Delsarte–Yudin bounds for 29 particles on the sphere S⁴ with the soft-core repulsion 1/(1 + r³)

N = 29 classical particles lie on the unit sphere in ℝ⁵, and r is the chord between two. The energy E sums 1/(1 + r³) over all 406 pairs, and E₀ is its minimum. Particles may coincide.

Bounds are rounded outwards (lower ones down, upper ones up). Gaps and the slack on the trial come from the printed bounds, and shares of the slack are rounded so that they add up.

Write 1/(1 + r³) as f(t), with t = x·y = 1 − r²/2. The zonal polynomials of S⁴ are P₁ = t, P₂ = (5t² − 1)/4, P₃ = (7t³ − 3t)/4, P₄ = (21t⁴ − 14t² + 1)/8, P₅ = (33t⁵ − 30t³ + 5t)/8, … By the addition theorem, each structure factor S_k = 1 + (2/29) Σ_pairs P_k(t) is a sum of squares. For h = Σ c_k P_k,
E = 420.5 c₀ − 14.5 h(1) + Σ_pairs (f − h) + 14.5 Σ_(k≥1) c_k S_k,
so E₀ ≥ 420.5 c₀ − 14.5 h(1) if h ≤ f and c₁, c₂, … ≥ 0. Numerically f = 0.320 + 0.374 P₁ + 0.250 P₂ + 0.110 P₃ + 0.0215 P₄ − 0.0150 P₅ − 0.0215 P₆ − 0.0166 P₇ + … The negative P₅ term rules out h = f.

Linear programs find h, and interval arithmetic proves h ≤ f. The dual optimum (uncertified) gives a particle w partners at each contact point t, and its first negative S_k shows the least degree worth trying next.
degree | t (w) with w ≥ 0.01 | f(t) | lower bound | next S_k ≤ −0.002 (k ≤ 20) | seconds
1 | −0.036 (28) | 0.251 | 101.9 | S₂ = −6.0 | 0.03
2 | −1 (4.3), 0.141 (23.7) | 0.111, 0.308 | 112.48 | S₃ = −5.7 | 0.04
3 | −0.503 (12.3), 0.329 (15.7) | 0.161, 0.391 | 117.884 | S₄ = −1.4 | 0.04
4 | −0.547 (10.7), 0.261 (16.9), 1 (0.45) | 0.155, 0.358, 1 | 117.992 | S₇ = −0.35 | 0.03
7 | −0.605 (6), −0.427 (5.2), 0.274 (16.3), 1 (0.41) | 0.148, 0.172, 0.364, 1 | 118.030 | – | 0.03

The best of 300 descents puts the particles on 24 sites, to within r = 0.02: 5 sites holding 2 and 19 sites holding 1. Between sites t runs from −0.839 to 0.482. Its S_k start 0.0022, 0.00097, 0.040, 0.51, 2.7, 1.9, 0.81. Its verified energy gives 118.030 ≤ E₀ ≤ 118.462. Random positions average 129.85, so the correlation energy (the amount that the upper bound saves) is 11.39. Relative to the correlation energy, the gap is 145% at degree 1, 53% at 2, 5.1% at 3, 4.1% at 4 and 3.8% at 7.

A short certificate is exactly
h = 0.31499 + 0.3608 P₁ + 0.2257 P₂ + 0.0891 P₃ + 0.0094 P₄,
with h ≤ f proved on 23 subintervals. It has h(1) = 0.99999 against f(1) = 1, so E₀ ≥ 117.953. Its slack on the trial is 0.509. From unrounded values, the S_k supply 26.7% of that, including S₁ (2.3%), S₃ (10.1%) and S₄ (13.7%). The table shares out the rest, assigning the trial's pairs to the nearest local minimum of f − h.
t | P₁, P₂, P₃, P₄ | f | h | pairs | share of slack
−0.547 | −0.547, 0.124, 0.124, −0.164 | 0.15522 | 0.15512 | 175 | 29.0%
0.261 | 0.261, −0.165, −0.165, 0.018 | 0.35755 | 0.35745 | 226 | 44.3%
1 | 1, 1, 1, 1 | 1.00000 | 0.99999 | 5 | under 0.1%

The same h gives E₀ ≥ 0.157495N² − 0.499995N for every N.
N | lower | trial's sites × occupancy | upper
27 | 101.313 | 2×2 + 23×1 | 101.760
28 | 109.476 | 2×2 + 24×1 | 109.986
29 | 117.953 | 5×2 + 19×1 | 118.462
30 | 126.745 | 4×2 + 22×1 | 127.311
31 | 135.852 | 7×2 + 17×1 | 136.447

Must particles come close? If all pairs have r ≥ r₀, h ≤ f is only needed there, and degree 20 gives E ≥ 118.394 for r₀ = 0.4, E ≥ 118.420 for r₀ = 0.5 and E ≥ 118.420 for r₀ = 0.6. The upper bound isn't exceeded, so this decides nothing.